Barta's bound for the XXZ model on a 10-site fragment of the honeycomb lattice

For 10 spins 1/2, H = Σ (SᵢˣSⱼˣ + SᵢʸSⱼʸ + 0.5 SᵢᶻSⱼᶻ) over 10 bonds: 1–2, 2–3, 3–4, 3–5, 4–6, 5–7, 6–8, 7–8, 7–10, 9–10. Bound the lowest energy E with total Sᶻ = 0, and the step from E to the lowest energy with Sᶻ = 1.

Bounds are rounded outwards (lower ones down, upper ones up) unless marked “about”, and the stars' minima are rounded down. Errors and the step's range come from the printed bounds.

Rotating the sublattice {1,3,6,7,9} by π about z (Marshall) makes every exchange element −1/2, so E ≥ min Hψ/ψ for any ψ > 0 on the 252 configurations with 5 spins down. If a counts antiparallel bonds, ψ = 1 has Hψ/ψ = 1.25 − 0.75a. As a is at most 10 and averages 10×2×5×5/(10×9) = 50/9, −6.25 ≤ E ≤ −2.916.

Take ψ = tᵃ with t = 1.29. Exchanging an antiparallel bond's spins adds −½t^(the change in a) to the diagonal energy. The worst configuration at each a:
a | configurations | down spins of the worst | Hψ/ψ
10 | 2 | {1,3,6,7,9} | −1.25 − ½(2t⁻¹ + 2t⁻² + 6t⁻³) ≥ −4.024
9 | 4 | {2,3,6,7,9} | −1 − ½(t + 3t⁻¹ + 2t⁻² + 3t⁻³) ≥ −4.108
8 | 14 | {1,4,5,8,9} | −0.75 − ½(2t + 4t⁻¹ + 2t⁻²) ≥ −4.192
7 | 52 | {1,3,5,6,9} | −0.5 − ½(t³ + t + 1 + 3t⁻¹ + t⁻²) ≥ −4.182
6 | 62 | {2,3,5,8,9} | −0.25 − ½(t³ + 3t + 1 + t⁻¹) ≥ −4.146
5 | 48 | {1,3,4,5,9} | −½(t³ + t² + 2t + t⁻¹) ≥ −3.583
4 | 50 | {2,3,5,7,8} | 0.25 − ½(2t³ + t² + t) ≥ −3.374
3 | 16 | {2,3,4,6,8} | 0.5 − ½(2t³ + t) ≥ −2.292
2 | 4 | {1…5} | 0.75 − ½(t³ + t²) ≥ −1.156
So E ≥ −4.192. Raising t worsens the row a = 7, and lowering it a = 8. Numerically, those values of a hold 32% and 23% of the true state's weight.

For comparison, a star of d bonds with Sᶻ = m has its lowest level at −Δ/4 − ½√((d+1)²/4 + (Δ² − 1)m²) if |m| ≤ (d − 1)/2, where Δ = 0.5 is the zz coupling. Its polarized states, at Δd/4, lie higher. H is the sum of the stars of 2 bonds around {2,4,5,8,10}, with the minima −0.125 − ½√(1.5² − 0.75×0.5²), so E ≥ −5×0.844 = −4.22.

The eigenvector certifies −3.82294 ≤ E ≤ −3.82293. Barta's and Rayleigh's bounds, each optimized, with parameters counted after symmetry and errors relative to that upper end:
  tᵃ (1 parameter): −4.188 (9.5%) and −3.622 (5.3%)
  a factor per bond (5 parameters): −4.020 (5.2%) and −3.768 (1.4%)
  + pairs at distance 2 (12 parameters): −3.946 (3.2%) and −3.811 (0.31%)
  + all pairs (19 parameters): −3.865 (1.1%) and −3.8213 (0.043%)
Rayleigh's best t is about 1.471, and at its unrounded value Barta's bound is about −4.9.

With 4 spins down, such functions give [−3.57, −3.4921]. So by them alone the step lies between −3.57 + 3.8213 = 0.2513 and −3.4921 + 3.865 = 0.3729. That sector's eigenvector certifies [−3.49644, −3.49643], and the two eigenvectors narrow the difference to [0.32649, 0.32651].